Bounding an observable with 2-RDM conditions: one N=F bond and one unpaired electron of the radical cation of difluoramine with its N–F3 bond stretched to 3.15 Å

F₂HN⁺, the radical cation of difluoramine (SMILES FNF, with its heavy atoms numbered from the left), with its N–F3 bond stretched from 1.28 to 3.15 Å. Bond lengths in Å: F1–N 1.28. We keep 5 electrons in 7 localized ROHF/6-31G* orbitals of the doublet, and freeze the other 20. Filled in the mean field: 1 = σ(F1–N), 2 = π(F1–N). Half filled: 3 = p(F3). Empty: 4 = π*(F1–N), 5 = σ*(F1–N), 6 = outer p(F1), 7 = outer σ(F1–N). Outer orbitals lie beyond the valence shells.

H = Σ h_pq E_pq + ½ Σ (pq|rs)(E_pq E_rs − δ_qr E_ps), where E_pq = a_p†a_q + b_p†b_q, and a and b annihilate up and down electrons. Our bounds are for this finite model, defined by these rounded integrals, with h_pq = h_qp, (pq|rs) = (qp|rs) = (rs|pq) and all others zero. Repulsion integrals under 5 were replaced by their mean field. All energies are in millihartree.
h11 = −4044, h22 = −3397, h33 = −1541, h44 = −2482, h55 = −2687, h66 = −1392, h77 = −934, h15 = −392, h17 = 205, h24 = −249, h26 = 427, h34 = 1, h46 = 296, h57 = 402, h67 = −1
(11|11) = 914, (11|22) = 713, (11|33) = 149, (11|44) = 576, (11|55) = 785, (11|66) = 600, (11|77) = 581, (22|22) = 800, (22|33) = 140, (22|44) = 481, (22|55) = 636, (22|66) = 683, (22|77) = 559, (33|33) = 949, (33|44) = 163, (33|55) = 153, (33|66) = 139, (33|77) = 144, (44|44) = 679, (44|55) = 604, (44|66) = 426, (44|77) = 418, (55|55) = 750, (55|66) = 549, (55|77) = 542, (66|66) = 623, (66|77) = 507, (77|77) = 502
(12|12) = 61, (14|14) = 21, (15|15) = 220, (16|16) = 18, (17|17) = 68, (24|24) = 107, (25|25) = 30, (26|26) = 144, (27|27) = 16, (45|45) = 37, (46|46) = 48, (47|47) = 9, (56|56) = 20, (57|57) = 104, (67|67) = 21
(11|15) = 89, (11|17) = −56, (11|24) = 53, (11|26) = −124, (11|46) = −91, (11|57) = −197, (22|15) = 168, (22|17) = −74, (22|24) = 152, (22|26) = −180, (22|46) = −120, (22|57) = −162, (33|15) = −10, (33|24) = −9, (44|15) = −91, (44|17) = −8, (44|24) = −75, (44|26) = −49, (44|57) = −47, (55|15) = 26, (55|17) = −58, (55|24) = 21, (55|26) = −118, (55|46) = −64, (55|57) = −150, (66|15) = 137, (66|17) = −63, (66|24) = 123, (66|26) = −138, (66|46) = −95, (66|57) = −128, (77|15) = 105, (77|17) = −57, (77|24) = 69, (77|26) = −100, (77|46) = −61, (77|57) = −105
(12|25) = 24, (12|45) = 32, (12|56) = −29, (12|67) = 26, (14|16) = −12, (14|25) = 19, (14|27) = −5, (14|45) = −19, (15|17) = −88, (15|24) = 121, (15|26) = −97, (15|46) = −62, (15|57) = −89, (16|25) = −16, (16|27) = 13, (16|47) = 5, (16|56) = 6, (17|24) = −40, (17|26) = 69, (17|46) = 27, (17|57) = 56, (24|26) = −77, (24|46) = −55, (24|57) = −52, (25|27) = −7, (25|47) = −6, (25|56) = −14, (25|67) = 13, (26|46) = 62, (26|57) = 78, (27|56) = 6, (45|56) = −14, (45|67) = 14, (46|57) = 53, (56|67) = −12

We want two-sided bounds on A = s1, the probability that σ(F1–N) is singly occupied, in the lowest doublet. Which conditions matter for it? The variational 2-RDM (two-electron reduced density matrix) lower bound, or bootstrap, is a semidefinite program. Its unknowns are the one- and two-body moments (expectation values), and it minimizes ⟨H⟩ under conditions that the true state meets. The moments that it finds, the minimizer, need not be those of any state. They can be taken real, and averaged over spin rotations. For an open shell, averaging over rotations makes the program smaller but the bound weaker. We start with the sum rules ⟨N⟩ = 5, ⟨E_pq N⟩ = 5⟨E_pq⟩ and ⟨S²⟩ = ¾, and with ⟨O†O⟩ ≥ 0 for every O that removes two electrons (the P condition), adds two (Q) or moves one (G). To bound A, we minimize ⟨A⟩ or ⟨−A⟩ instead, with the ceiling ⟨H⟩ ≤ −11485.00, which is just above the energy of the trial state. At each step we try further conditions, going on to larger ones, up to a limit, if none gains much. We shortlist them by their results, and from that list keep the cheapest that narrows the range at least nine tenths as much as the best. Tables also give the gain in the energy bound.

For orbital 1, say, α1 = a1†a1, β1 = b1†b1, α1′ = 1 − α1, n1 = E11, m1 = 2 − n1, q1 = n1 − 1, S1 is its spin, and z1, s1 and d1 project on zero, single and double occupation. A configuration lists the number of electrons in each orbital. We compare with a trial state, here the lowest doublet eigenvector, at −11485.008. Its main configurations, with their weights rounded down, are 2210000 94.3%, 2111000 1.5%, 1111100 1.3%, 2012000 1.1%, 0210200 0.59%, 2011010 0.25%. Numbers are computed in floating point unless they are called proved. Proved bounds are rounded outwards. Unproved energies and gains can be off by 1 in their last digit, as we round them so that they add up. Working uses the printed numbers, an expectation value given without working uses the unrounded moments, and a 0 may be a small number rounded.

The trial state has ⟨A⟩ = 0.01742. Adding λA to H, made Hermitian, would change its energy by λ⟨A⟩ − ½χλ² to second order, with χ = 0.0187 per hartree. So actual states with a small extra energy g can shift ⟨A⟩ by about √(2χg). P, Q and G bound the energy by −11488.107, which is g = 3.107 below the ceiling, and that suggests a range of ±0.01078. Diagonalizing H + λA for all λ shows that actual doublet states within that g shift it by −0.00905 and +0.01251 at most.

Step 1. The range is 0.00510 to 0.03183, a width of 0.02673. We always look at the end that is further from the trial state's value. Here that is the upper end, the minimizer of ⟨−A⟩. We show a few of the moments, rounded, in units of 10⁻⁴. We mostly pick ones that differ a lot from the trial state's, or that A or a test below depends on.
moment | meaning | trial state | minimizer
s1 | σ(F1–N) singly occupied | 174 | 318
m1n5 | holes in σ(F1–N) times electrons in σ*(F1–N) | 428 | 584
S2·S3 | spin correlation of π(F1–N) and p(F3) | 0 | 210
S2·S4 | spin correlation of π(F1–N) and π*(F1–N) | −216 | −339
S3·S4 | spin correlation of p(F3) and π*(F1–N) | 0 | −410
E51 | an electron from σ(F1–N) to σ*(F1–N) | 409 | 684
E51E42 | electrons from σ(F1–N) to σ*(F1–N) and from π(F1–N) to π*(F1–N) | −2175 | −2915
Against the trial state, the minimizer changes the terms of H that move no electrons by +35.30. Among the others, it saves most on moving two electrons from σ(F1–N) and π(F1–N) to π*(F1–N) and σ*(F1–N) (−17.92), then an electron from σ(F1–N) to σ*(F1–N) (−9.05).

In the first two steps we search separately for broken equations ⟨[H, E_pq]⟩ = 0, and may reserve a numbered test for one of them, even if other kinds of test promise more. To find the other numbered tests, we scan thousands of simple inequalities at the minimizer, and pick a few that it breaks, favouring short ones with a large estimated gain.

(1) An eigenstate's energy doesn't change to first order when σ*(F1–N) is rotated into σ(F1–N), so ⟨[H, E15]⟩ = 0. We write out the commutator's largest terms, with the moments as plain numbers, and add the others last.
⟨[H, E15]⟩ = ⟨−1549 E51 − 433 E42 + 312 m2 + 163 n4 + 63 E51² + 32 E51E42 + 343 E62 + …⟩ = −1549(0.0684) − 433(−0.1813) + 312(0.0913) + 163(0.0841) + 63(−0.1545) + 32(−0.2915) + 343(−0.0223) + (−19.96) ≈ −31.93, which is impossible.

(2) The spin of π*(F1–N) can't pair fully with π(F1–N) and p(F3) at once. They have spin j ≤ 1, and its product with a spin ½ is at least −(j + 1)/2. So S4·(S2 + S3) ≥ −s4.
⟨s4 + S2·S4 + S3·S4⟩ = 529 + (−339) + (−410) = −220, which is impossible. The trial state gives 114.

(3) An odd number of electrons in σ(F1–N), p(F3) and σ*(F1–N) leaves a net spin. With Y = m1 + q3 − n5 and T = S1 − S3 + S5, Y + 2Tz is odd, so its square is at least 1, and averaging over rotations gives 3Y² + 4T² ≥ 3.
⟨Y²⟩ = ⟨1 + m1 + n5 + 2 z1 − s3 + 2 d5 + 2 m1q3 − 2 m1n5 − 2 q3n5⟩ = 10000 + 467 + 437 + 2(74) − 9997 + 2(71) + 2(−11) − 2(584) − 2(−9) = 25
⟨T²⟩ = ⟨¾ s1 + ¾ s3 + ¾ s5 − 2 S1·S3 + 2 S1·S5 − 2 S3·S5⟩ = ¾(318) + ¾(9997) + ¾(296) − 2(111) + 2(−197) − 2(94) ≈ 7154
⟨3Y² + 4T² − 3⟩ = 3(25) + 4(7154) − 30000 = −1309, which is impossible. The trial state gives 280.

Erdahl's T2 condition is ⟨O†O + OO†⟩ ≥ 0 for any sum O of products of a creator followed by two annihilators. The three-body terms cancel. T2′ extends T2 by letting each of its two squares add its own single annihilators, on any of the same orbitals, to O. Braces limit O to some orbitals. Three sets in braces give the orbitals for each of O's three factors. Doublet or quartet limits O to that spin. We can ask that a few orbitals have a positive reduced density matrix, with only the electron numbers and spins that the other orbitals can complete. Its higher moments are new unknowns, shared with any other condition on those orbitals. The Brillouin conditions are ⟨[H, E_pq]⟩ = 0, which holds in any eigenstate.
A condition's cost is its number of Lagrange multipliers: one for an equation or inequality, and r(r + 1)/2 for each spin block with r rows, which makes 3724 for P, Q and G.
To search for good orbitals for a type of condition, we estimate the gains of many choices for the end that we look at, solve with up to three of the most promising, and list the best for that end. Other candidates may just take the orbitals of a numbered test. In all we solve with 15 conditions, and list 9.
condition | cost | energy gain | least ⟨A⟩ | greatest ⟨A⟩ | width
(1) alone | 1 | 0.000 | 0.00532 | 0.03129 | 0.02597
Brillouin conditions | 21 | 0.000 | 0.00542 | 0.03119 | 0.02577
density matrix of {1,3,5} | 104 | 0.010 | 0.00616 | 0.03182 | 0.02566
density matrix of {2,3,4} | 104 | 0.068 | 0.00512 | 0.03175 | 0.02663
(2) for every choice of orbitals | 105 | 0.024 | 0.00611 | 0.03183 | 0.02572
T2′ on {1,4,5} | 606 | 0.145 | 0.00688 | 0.03136 | 0.02448
T2 on {2,3,4,6}†{1,5,7}{1,5,7} | 744 | 0.228 | 0.00624 | 0.03101 | 0.02477
quartet T2 on {1,3,4,6}†{1,2,4,5}{2,4,5,6} | 820 | 0.420 | 0.00818 | 0.03077 | 0.02259
density matrix of {1,2,4,5} | 847 | 0.850 | 0.00894 | 0.02945 | 0.02051
The Brillouin conditions close 0% of the energy gap, and 4% of the range. We keep the density matrix of {1,2,4,5}.

Step 2. We look at the upper end, the minimizer of ⟨−A⟩.
moment | meaning | trial state | minimizer
s1 | σ(F1–N) singly occupied | 174 | 295
m2q3 | holes in π(F1–N) times excess electrons in p(F3) | 0 | −20
q3n4 | excess electrons in p(F3) times electrons in π*(F1–N) | 0 | −14
S3·S4 | spin correlation of p(F3) and π*(F1–N) | 0 | −292
E51E42 | electrons from σ(F1–N) to σ*(F1–N) and from π(F1–N) to π*(F1–N) | −2175 | −2823

(4) An odd number of electrons in π*(F1–N) and outer p(F1) leaves a net spin. With Y = 2 q3 + n4 + n6 − 1 and T = S4 + S6, Y + 2Tz is odd, so 3Y² + 4T² ≥ 3.
⟨Y²⟩ = ⟨5 − 4 q3 − n4 − n6 − 4 s3 + 2 d4 + 2 d6 + 4 q3n4 + 4 q3n6 + 2 n4n6⟩ = 50000 − 4(−4) − 765 − 80 − 4(9996) + 2(140) + 2(16) + 4(−14) + 4(−10) + 2(33) = 9469
⟨T²⟩ = ⟨¾ s4 + ¾ s6 + 2 S4·S6⟩ = ¾(485) + ¾(49) + 2(−17) = 366.5
⟨3Y² + 4T² − 3⟩ = 3(9469) + 4(366.5) − 30000 = −127, which is impossible. The trial state gives 1.6.

(5) An orbital that is empty or doubly occupied acts as a spin ½ (Anderson's pseudospin), which adding a pair flips. W = ¼[(n2 − 1)(n3 − 1) − (E23² + E32²)] is a product of the pseudospins of π(F1–N) and p(F3). It is ¼ or −¾ if neither is singly occupied, and otherwise 0. So W ≤ ¼(1 − s3).
⟨¼(1 − s3) − W⟩ = ⟨¼ − ¼ q3 − ¼ s3 + ¼ m2q3 + ½ E32²⟩ = 2500 − ¼(−4) − ¼(9996) + ¼(−20) + ½(0) = −3, which is impossible. The trial state gives 0.

T1 is like T2, but for products of three annihilators. Three-positivity is ⟨O†O⟩ ≥ 0 for every O with terms of degree one and three, with the three-body moments as new unknowns.
We solve with 26 conditions, and list 10. From a long list like this one we also drop some at random, but never the best of all for that end.
condition | cost | energy gain | least ⟨A⟩ | greatest ⟨A⟩ | width
(4) alone | 1 | 0.003 | 0.00894 | 0.02931 | 0.02037
(5) alone | 1 | 0.000 | 0.00894 | 0.02940 | 0.02046
Brillouin conditions | 21 | 0.008 | 0.00929 | 0.02898 | 0.01969
(5) for every choice of orbitals | 42 | 0.005 | 0.00894 | 0.02938 | 0.02044
(4) for every choice of orbitals | 105 | 0.006 | 0.00896 | 0.02930 | 0.02034
three-positivity on {2,3,4} | 1094 | 0.000 | 0.00894 | 0.02930 | 0.02036
T2 on {2,6}†{1,5,6}{2,4,6,7} | 1334 | 0.122 | 0.00897 | 0.02847 | 0.01950
T1 on {1,2,4}{1,2,4,5}{2,4,5,6,7} | 1411 | 0.399 | 0.01019 | 0.02797 | 0.01778
T1 on {1,2,4,5}{2,4,6,7}{1,4,5,6,7} | 2421 | 0.499 | 0.01035 | 0.02774 | 0.01739
T1 on {1,2,4,5,6,7} | 2695 | 0.608 | 0.01058 | 0.02730 | 0.01672
We keep T1 on {1,2,4,5,6,7}.

Step 3. We look at the upper end, the minimizer of ⟨−A⟩.
moment | meaning | trial state | minimizer
s1 | σ(F1–N) singly occupied | 174 | 273
m2q3 | holes in π(F1–N) times excess electrons in p(F3) | 0 | 5
S2·S3 | spin correlation of π(F1–N) and p(F3) | 0 | 162
S3·S4 | spin correlation of p(F3) and π*(F1–N) | 0 | −210
E51E42 | electrons from σ(F1–N) to σ*(F1–N) and from π(F1–N) to π*(F1–N) | −2175 | −2757

(6) This tests a diagonal element of T1 on π(F1–N) and p(F3), with u = a2a3b3, writing (u,v) for ⟨u†v + vu†⟩.
(u,u) = ⟨α2α3β3 + α2′α3′β3′⟩ = ⟨½ + ½ q3 − ½ s3 − ½ m2q3⟩ = 5000 + ½(−1) − ½(9999) − ½(5) = −2.5, which is impossible. The trial state gives 0.

(7) An odd number of electrons in π(F1–N) and outer p(F1) leaves a net spin. With Y = m2 − 2 q3 − n6 − 1 and T = S2 + S6, Y + 2Tz is odd, so 3Y² + 4T² ≥ 3.
⟨Y²⟩ = ⟨5 − m2 + 4 q3 + 3 n6 + 2 z2 − 4 s3 + 2 d6 − 4 m2q3 − 2 m2n6 + 4 q3n6⟩ = 50000 − 815 + 4(−1) + 3(77) + 2(174) − 4(9999) + 2(13) − 4(5) − 2(127) + 4(−1) = 9512
⟨T²⟩ = ⟨¾ s2 + ¾ s6 + 2 S2·S6⟩ = ¾(466) + ¾(51) + 2(−18) ≈ 352
⟨3Y² + 4T² − 3⟩ = 3(9512) + 4(352) − 30000 = −56, which is impossible. The trial state gives 25.3.

The stability condition is ⟨[O†, [H, O]]⟩ ≥ 0 for every combination O of the E_pq, which keeps N and S and so can't lower the energy.
We solve with 22 conditions, and list 10.
condition | cost | energy gain | least ⟨A⟩ | greatest ⟨A⟩ | width
T1 on {2}{3}{3} | 1 | 0.015 | 0.01065 | 0.02722 | 0.01657
(7) alone | 1 | 0.012 | 0.01062 | 0.02719 | 0.01657
density matrix of {2,3} | 15 | 0.016 | 0.01065 | 0.02722 | 0.01657
Brillouin conditions | 21 | 0.002 | 0.01086 | 0.02691 | 0.01605
density matrix of {3,4,6,7} | 847 | 0.002 | 0.01062 | 0.02723 | 0.01661
three-positivity on {3,4,6} | 1094 | 0.002 | 0.01062 | 0.02723 | 0.01661
stability condition | 1225 | 0.000 | 0.01058 | 0.02730 | 0.01672
quartet T2 on {1,2,5,6,7} | 1275 | 0.105 | 0.01099 | 0.02677 | 0.01578
T2 on {2,4,6}†{1,5,7}{2,4,6} | 1863 | 0.243 | 0.01094 | 0.02608 | 0.01514
T2′ on {2,4,5,6,7}†{1,2,4}{1,2,5} | 3868 | 0.746 | 0.01181 | 0.02366 | 0.01185
We keep T2′ on {2,4,5,6,7}†{1,2,4}{1,2,5}.

In one more step we solve with 16 conditions, but the one that we would keep narrows the range by only 5%. We stop without it.

For comparison, we add whole conditions to P, Q and G in place of ours.
condition | cost | energy gap | width | width with the Brillouin conditions too
all of T1 | 6958 | 1.674 | 0.01713 | 0.01647
all of T2′ | 74781 | 0.048 | 0.00293 | 0.00281

For the member of the multiplet with Sz = S, which S₊ annihilates, instead of the average over rotations, P, Q and G alone would cost 10675 and leave an energy gap of 2.733.

For the conditions that we kept, the Lagrange multipliers write A and −A as constants plus terms with nonnegative expectation values (sum-of-squares certificates, too long to print). Rounding them and the trial state, checking in exact arithmetic and rounding the result outwards proves 0.01181 ≤ ⟨A⟩ ≤ 0.02367.